Closed-form bounds for a C₂₄H₁₈ hydrocarbon with four hexagons in the Hubbard model

The molecule is C₂₄H₁₈, with the SMILES C=Cc1cccc2c(C=Cc3ccccc3)c3ccccc3cc12. Its 24 carbons, numbered in that order, have one π orbital each, and the 27 bonds are 1–2–…–16, 17–18–…–24, 3–24, 7–24, 8–17, 11–16 and 17–22. The Hamiltonian is H = −t Σ hᵢⱼ + U Σ nᵢ↑nᵢ↓, where hᵢⱼ = Σσ (c†ᵢσ cⱼσ + h.c.) hops along a bond. Here t = 1 and U = 8, so energies are in units of t.

We bracket E₀, the lowest energy of this finite lattice model with 24 π electrons, from the bond graph and its spectrum. Working figures are rounded, while bounds come from interval arithmetic.

Bounds are rounded outwards (lower ones down, upper ones up), and working figures to the nearest. Gaps and percentages come from the printed bounds.

The graph is bipartite, with the 12 atoms 1, 3, 5, 7, 9, 11, 13, 15, 17, 19, 21 and 23 on one sublattice and 12 on the other, so by Lieb's theorem the ground state has spin 0. Its adjacency matrix A has no zero eigenvalues, and the eigenvalues are ±x, where y = x² solves y¹² − 27y¹¹ + 314y¹⁰ − … + 64 = 0. So x = 2.50001, 2.14707, 2.07234, 1.73897, 1.41421 (twice), 1.23234, 1 (twice), 0.86398, 0.69087 and 0.28112. Dropping the repulsion gives E₀ ≥ −2Σx ≥ −32.711.

At half filling the repulsion equals 4Σ(nᵢ − 1)². Give each atom all of its repulsion and half of each hop. Its d neighbours act as one orbital with hopping √d/2, so that star's lowest energy is 2 − √(4 + d). With one of degree 1, 16 of degree 2 and seven of degree 3, E₀ ≥ −0.2361 − 16×0.4495 − 7×0.6458 = −11.9487.

Langer and Mattis's bound splits H − 48 by spin, into two copies of Tσ + 2Σsᵢ(nᵢσ − ½), where Tσ is one spin's hopping and sᵢ = 2nᵢ,−σ − 1 = ±1 is conserved. With s the diagonal matrix of those signs, each is at least −½tr√(A² + 4 − 2(As + sA)). Changing sign on one sublattice reverses only the last term, so by concavity it can be dropped:
E₀ ≥ 48 − tr√(A² + 4) ≈ 48 − 2(3.2016 + 2.9343 + 2.8800 + 2.6503 + 2×2.4495 + 2.3492 + 2×2.2361 + 2.1786 + 2.1160 + 2.0197) = −11.4018, and the certified bound is E₀ ≥ −11.402.

For upper bounds, let the two spins fill the negative levels of −A with opposite staggered potentials ±Δ. At Δ = 3.7, with ω = √(x² + Δ²), each eigenvalue ±x contributes −x²/ω to the hopping energy and Δ/ω to the total staggered moment.

x | eigenvalues | ω | x²/ω | Δ/ω
2.50001 | 2 | 4.46543 | 1.39965 | 0.82859
2.14707 | 2 | 4.27784 | 1.07763 | 0.86492
2.07234 | 2 | 4.24082 | 1.01268 | 0.87247
1.73897 | 2 | 4.08828 | 0.73968 | 0.90503
1.41421 | 4 | 3.96106 | 0.50491 | 0.93409
1.23234 | 2 | 3.89983 | 0.38942 | 0.94876
1.00000 | 4 | 3.83275 | 0.26091 | 0.96536
0.86398 | 2 | 3.79953 | 0.19646 | 0.97380
0.69087 | 2 | 3.76395 | 0.12681 | 0.98301
0.28112 | 2 | 3.71066 | 0.02130 | 0.99713

The hopping energy is −12.99054, and the moment per atom is m = 0.931051. Each atom's double occupancy is (1 − mᵢ²)/4, and uneven moments only lower the total, so this spin-density wave's repulsion is at most 48(1 − m²) ≈ 6.39091, and E₀ ≤ −6.599. A self-consistent unrestricted determinant reaches −6.610, with |n↑ − n↓| = 0.97 (1), 0.94 (2, 4, 5, 6, 9, 10, 12, 13, 14, 15, 16, 18, 19, 20, 21, 23) and 0.91 (3, 7, 8, 11, 17, 22, 24) on the atoms in brackets.

A product of singlets puts the six-electron ground state on the hexagons {3, 4, 5, 6, 7, 24}, {11, 12, 13, 14, 15, 16} and {17, 18, 19, 20, 21, 22} (at most −2.0481 each) and the two-electron one on 1–2 and 9–10 (4 − √20 = −0.4721 each), and leaves one electron on each of atoms 8 and 23. The other seven bonds average to zero, so E₀ ≤ −7.088.

With the product of singlets, −11.402 ≤ E₀ ≤ −7.088, a gap of 61% of that state's binding energy from separate atoms. Redoing the closed-form constructions at other U, with Δ retuned (to 0, the free determinant, for U ≤ 1), gives:

U | E₀ ≥ | ≤ spin-density wave | ≤ product of singlets | gap to the best of these
0.5 | −29.900 | −29.710 | −25.356 | 0.64%
1 | −27.440 | −26.710 | −22.926 | 2.7%
2 | −23.372 | −20.712 | −18.700 | 13%
4 | −17.647 | −12.435 | −12.662 | 39%
16 | −6.404 | −3.355 | −3.673 | 74%